Two proposed lower bounds for masses 5, 1 and ∞ and charges −1, −2 and 5/4

In the 3D continuum (ħ = 1), three particles with masses 5, 1 and ∞ and charges −1, −2 and 5/4 have
H = p₁²/10 + p₂²/2 + 2/r₁₂ − 5/(4r₁₃) − 5/(2r₂₃).
E is the bottom of the spectrum, with particle 3 fixed.
Test these claims.
(a) The exact ground state has ⟨1/r₁₂⟩ ≥ 1/(⟨r₁₃⟩ + ⟨r₂₃⟩), and 1s orbitals have ⟨r⟩ = 0.24 and 0.6, so E ≥ −225/32 + 2/(0.24 + 0.6).
(b) 1/r₁₂ ≥ 1/(r₁₃ + r₂₃) ≥ (1/r₁₃ + 1/r₂₃)/4 lowers both attractions by 1/2, so E ≥ −5·(3/4)²/2 − 2²/2.

Final and intermediate bounds are rounded outwards (lower ones down, upper ones up) unless marked otherwise. The gap comes from the printed bounds.

1. A trial state. Any state's mean energy bounds E from above. Put r₁₂ = x + y, r₁₃ = x + z, r₂₃ = y + z, with volume r₁₂r₁₃r₂₃ dx dy dz. For the weight exp(−αx − βy − γz), let Π = αβγ. In units of 1/Π³, the overlap (the integral of 1) is 2(α + β + γ)(αβ + αγ + βγ) − 4Π, and the integral of 1/r₁₂ is 2α²β² + (α + β + γ)Π. By parts, ψ = e^(−F) has ⟨p²⟩ = ⟨∇²F⟩/2. Take ψ = exp(−9r₁₃/2 − r₂₃/2).
ψ² has (α, β, γ) = (9, 1, 10), Π = 90 and overlap 2·20·109 − 4·90 = 4000. 1/r₁₂ gives 2·9² + 1800 = 1962, 1/r₁₃ gives 2·90² + 1800 = 18000 and 1/r₂₃ gives 2·10² + 1800 = 2000.
Then p₁² gives (9/2)·18000 = 81000 and p₂² gives (1/2)·2000 = 1000. The kinetic energy is 0.1·81000 + (1/2)·1000 = 8600 and the net attraction is −2·1962 + (5/4)·18000 + (5/2)·2000 = 23576.
Multiplying the exponents by λ gives ⟨H⟩ ≤ 2.15λ² − 5.894λ. At λ ≈ 1.371, E ≤ −5.894²/(4·2.15) ≤ −4.039.

2. A bound that holds. Without 2/r₁₂ the ground state is exp(−25r₁₃/4 − 5r₂₃/2), at −125/32 − 25/8 = −225/32, and the next level is 75/32 higher. The bare ground state has ⟨r₁₂⟩ = 3/(25/2) + 3/5 − (3·(25/4)² + 7·(25/4)·(5/2) + 3·(5/2)²)/(2·(35/4)³) ≤ 0.6570, so by Cauchy–Schwarz 2/r₁₂ is at least 2/0.6570 times its projector. That lifts this one state and leaves the next level where it is.
E ≥ −225/32 + min(2/0.6570, 75/32) = −75/16 ≥ −4.688.

3. The claims.
(a) comes to about −4.650, which the bounds here don't decide. The argument fails. Those radii belong to the bare orbitals, and nothing here bounds the exact state's.
(b) comes to −3.407 (rounded down), and is false: the trial state lies at least 0.632 below it. The second inequality is reversed: at the radii 4/25 and 4/5 its sides are 1.04 and 1.88.

Result: −4.688 ≤ E ≤ −4.039. The gap is 16.1% of the trial state's total binding, 4.039.